Moment hierarchy for the spin-1/2 Heisenberg model on the deltoidal trihexagonal lattice with the diagonals of its squares, J = (1, 1, 1, 1)

Spins 1/2 sit on the infinite deltoidal trihexagonal lattice with the diagonals of its squares. Its 2D cell has six sites (A, B1 to B3, C1, C2), and B1(−1,1) is B1 shifted by (−1,1) cells. Each cell's 24 bonds form four symmetry classes:
class 1, J₁ = 1: A–B1, A–B1(−1,1), A–B2, A–B2(−1,0), A–B3, A–B3(0,1) (making a connected net)
class 2, J₂ = 1: B1–C1, B1–C2, B2–C1, B2–C2(0,1), B3–C1(−1,0), B3–C2 (making a connected net)
class 3, J₃ = 1: B1–B2, B1–B2(0,−1), B1–B3, B1–B3(1,0), B2–B3(1,0), B2–B3(0,1) (diagonals, making a connected net)
class 4, J₄ = 1: A–C1, A–C1(−1,0), A–C1(−1,1), A–C2, A–C2(0,1), A–C2(−1,1) (diagonals, making a connected net)
H = Σ J Sᵢ·Sⱼ counts each bond once, with ħ = 1. Bound the ground-state energy per site, e.

Bounds and proved ranges are rounded outwards (lower ends down, upper ends up). Gaps and percentages come from the printed numbers.

Let c₁, c₂, c₃, c₄ be the means of ⟨S·S⟩ over each class. Then e = c₁ + c₂ + c₃ + c₄. Squares give a first bound. Their four-spin terms cancel by S×S = iS, and an unbonded pair is given its extreme S·S.
Let S be A's spin, and L₁ the sum over B1, B1(−1,1), B2, B2(−1,0), B3, B3(0,1) and L₄ the sum over C1, C1(−1,0), C1(−1,1), C2, C2(0,1), C2(−1,1). For U = −4.8 S − 0.3 L₁ − 0.5 L₄ + iS×(0.5 L₁ + L₄) and V = 2.4 + S·(0.5 L₁ + L₄),
  0 ≤ U†·U + V² = 23.04 + 9.53 S·L₁ + 17.2 S·L₄ + 0.2775 L₁² + 1.05 L₁·L₄ + L₄².
On average S·L₁ = 6c₁, S·L₄ = 6c₄, L₁² ≤ 9 + 12c₃, L₁·L₄ ≤ 6 + 12c₂ and L₄² ≤ 12, so 57.18 c₁ + 12.6 c₂ + 3.33 c₃ + 103.2 c₄ ≥ −43.8375.
Let S be B1's spin, and L₁ the sum over A, A(1,−1), L₂ the sum over C1, C2 and L₃ the sum over B2, B2(0,−1), B3, B3(1,0). For U = −3.1 S − 0.5 L₁ − 0.4 L₂ − 0.5 L₃ + iS×(0.9 L₁ + 0.7 L₂ + L₃) and V = 1.5 + S·(0.9 L₁ + 0.7 L₂ + L₃),
  0 ≤ U†·U + V² = 9.4575 + 9.67 S·L₁ + 7.87 S·L₂ + 10.3 S·L₃ + 0.8575 L₁² + 1.345 L₁·L₂ + 1.85 L₁·L₃ + 0.5275 L₂² + 1.45 L₂·L₃ + L₃².
On average S·L₁ = 2c₁, S·L₂ = 2c₂, S·L₃ = 4c₃, L₁² ≤ 2, L₁·L₂ = 4c₄, L₁·L₃ ≤ 1 + 4c₁, L₂² ≤ 2, L₂·L₃ ≤ 1 + 4c₂ and L₃² ≤ 5 + 4c₃, so 26.74 c₁ + 21.54 c₂ + 45.2 c₃ + 5.38 c₄ ≥ −20.5275.
Let S be C1's spin, and L₂ the sum over B1, B2, B3(1,0) and L₄ the sum over A, A(1,0), A(1,−1). For U = −1.8 S − 0.5 L₂ − 0.3 L₄ + iS×(L₂ + 0.6 L₄) and V = 0.9 + S·(L₂ + 0.6 L₄),
  0 ≤ U†·U + V² = 3.24 + 5.2 S·L₂ + 3.6 S·L₄ + L₂² + 1.2 L₂·L₄ + 0.36 L₄².
On average S·L₂ = 3c₂, S·L₄ = 3c₄, L₂² = 2.25 + 6c₃, L₂·L₄ ≤ 0.75 + 6c₁ and L₄² ≤ 3.75, so 7.2 c₁ + 15.6 c₂ + 6c₃ + 10.8 c₄ ≥ −7.74.
Multiplying by 0.004959, 0.01687 and 0.0368 and adding gives e ≥ −0.84853 + R, with the remainder R = 0.00039 c₁ + 0.00006 c₂ + 0.00017 c₃ + 0.00004 c₄ (rounded away from zero). Since c₁ ≥ −3/4, c₂ ≥ −3/4, c₃ ≥ −3/4 and c₄ ≥ −3/4, R ≥ −0.0005. So e ≥ −0.8491.

Any state bounds e from above. These repeat a unit along the given cell vectors, perhaps with commuting or disjoint gates on top, so that interval arithmetic can evaluate them on the infinite lattice.
optimized unit | repeated by | e ≤
18 unentangled spins | (1,1) (1,−2) | −0.4049
18 spins with 72 commuting gates exp(−iθSᶻSᶻ), one a bond, in local axes | (1,1) (1,−2) | −0.5352
one 16-site and one 8-site cluster | (2,−2) (1,1) | −0.5063
one 16-site and two 1-site clusters joined by three 4-site and one 2-site gate | (1,1) (1,−2) | −0.5430

The matrix ⟨P†Q⟩ over any list of operators is positive semidefinite in every state. A ground state averaged over symmetries keeps its energy, so entries can be equated under translations and 12 point operations, and many vanish or coincide by spin symmetries and time reversal. Optimizing over the remaining entries, or moments, is a semidefinite program, whose dual certificate is verified in interval arithmetic. Lists are centred on A, B1 and C1, with 1 included, and reach is the sum of an operator's sites' distances from the centre, in bonds. For example, with A, B1, C1 as sites 0 to 2, the matrix's real part, summed over components, includes
P \ Q | S₀ | S₁ | S₂ | iS₀×S₁ | iS₀×S₂
S₀ | 3/4 | c₁ | c₄ | −c₁ | −c₄
S₁ | c₁ | 3/4 | c₂ | c₁ | 0
S₂ | c₄ | c₂ | 3/4 | 0 | c₄
iS₀×S₁ | −c₁ | c₁ | 0 | 3/8 − (1/2)c₁ | (1/2)c₂
iS₀×S₂ | −c₄ | 0 | c₄ | (1/2)c₂ | 3/8 − (1/2)c₄

rung | operators added (how many at each centre) | moments | e ≥ | relative gap to −0.5430 | uncertified c₁, c₂, c₃, c₄ | seconds
1 | Sᵢ to reach 1 (13+9+7) | 14 | −1.2149 | 124% | −0.15, −0.03, −0.37, −0.67 | <0.1
2 | Sᵢ to reach 3 (61+53+49) | 73 | −1.2149 | 124% | −0.15, −0.03, −0.37, −0.67 | <0.1
3 | Sᵢ·Sⱼ on bonds to reach 2 (30+22+15) | 125 | −0.8657 | 59% | −0.06, −0.16, −0.25, −0.40 | 0.2
4 | Sᵢ×Sⱼ on bonds to reach 3 (66+54+51) | 470 | −0.6681 | 23% | −0.07, −0.08, −0.23, −0.29 | 0.6
5 | rank-2 SᵢSⱼ on bonds to reach 2 (30+22+15) | 470 | −0.6681 | 23% | −0.07, −0.08, −0.23, −0.29 | 0.5
6 | products of spins two steps apart to reach 2 (180+102+90) | 1394 | −0.6468 | 19% | −0.04, −0.10, −0.23, −0.28 | 4
7 | three-spin products to reach 2 (264+112+60) | 2050 | −0.6405 | 18% | −0.05, −0.11, −0.21, −0.27 | 12
Rank 2 is the symmetric traceless part of the tensor product, and pairs two steps apart get all three products. Three-spin products live on connected triples, as Sᵢ(Sⱼ·Sₖ) and Sᵢ·(Sⱼ×Sₖ). The levels of a six-arm star require 6c₄ ≥ −2, but rungs 1, 2 and 3 have −4.02, −4.02 and −2.40. Rung 4 has −1.74.

Starting from rung 6's −0.6468, each group of operators is either dropped or extended by one shell, and the extensions' gains were used to choose rung 7:
operators | e ≥ if dropped | next reach (how many) | moments | e ≥ if extended
Sᵢ | −0.6629 | 4 (85+93+97) | 1439 | −0.6441
Sᵢ·Sⱼ on bonds | −0.6468 | 3 (66+54+51) | 1702 | −0.6468
Sᵢ×Sⱼ on bonds | −0.6607 | 4 (78+86+87) | 1975 | −0.6467
rank-2 SᵢSⱼ on bonds | −0.6468 | 3 (66+54+51) | 1702 | −0.6468
products of spins two steps apart | −0.6681 | 3 (288+318+252) | 2942 | −0.6458
three-spin products | absent | 2 (264+112+60) | 2050 | −0.6405
Dropping products of spins two steps apart costs most, 0.0213 or 21% of that rung's gap. Of the extensions that were run, that of three-spin products gains most, 0.0063 or 6.1% of that rung's gap. Adding Sᵢ·Sⱼ on bonds gained 0.3492 at first, but none of that is lost by dropping them now.

Rung 7 raises the −0.8491 worked out above to −0.6405, with a separate certificate that isn't printed. So −0.6405 ≤ e ≤ −0.5430, which is 0.1381 to 0.2356 below the unentangled state's −0.4049. Diagonalizing 18 sites with periods (1,1) (1,−2) gives an uncertified −0.6134. Minimizing and maximizing a mean under rung 6 and e ≤ −0.5430 bounds it too.
symmetry-averaged mean | rung 7, uncertified | best trial state | proved range
c₁ | −0.050 | −0.040 | −0.204 to 0.113
c₂ | −0.109 | −0.073 | −0.304 to 0.089
c₃ | −0.213 | −0.182 | not run
c₄ | −0.269 | −0.248 | −0.326 to −0.032
S·S on A–B1(−1,0) (2 steps) | 0.109 | not run | −0.132 to 0.237
S·S on A–A(1,0) (2 steps) | 0.143 | not run | ≥ −0.165
S·S on A–C1(0,1) (3 steps) | −0.166 | not run | ≥ −0.424
S·S on A–B1(1,0) (3 steps) | −0.031 | not run | not run
S·S on A–A(1,1) (4 steps) | 0.175 | not run | not run

At other values of J₂, rung 6 and a state with commuting gates, its repeating unit and angles chosen afresh for each row, give these bounds, beside the rung's uncertified means:
J₂ | e ≥ | e ≤ | relative gap | c₁ | c₂ | c₃ | c₄ | S·S on A–B1(−1,0)
0.25 | −0.6276 | −0.5414 | 16% | −0.10 | 0.04 | −0.24 | −0.30 | 0.04
0.5 | −0.6216 | −0.5275 | 18% | −0.09 | 0.002 | −0.24 | −0.29 | 0.06
0.75 | −0.6284 | −0.5243 | 20% | −0.06 | −0.05 | −0.24 | −0.29 | 0.08
1.25 | −0.6784 | −0.5595 | 21% | −0.03 | −0.16 | −0.20 | −0.26 | 0.11
1.5 | −0.7242 | −0.5923 | 22% | −0.04 | −0.21 | −0.16 | −0.22 | 0.12
2 | −0.8480 | −0.6791 | 25% | −0.11 | −0.29 | −0.06 | −0.10 | 0.13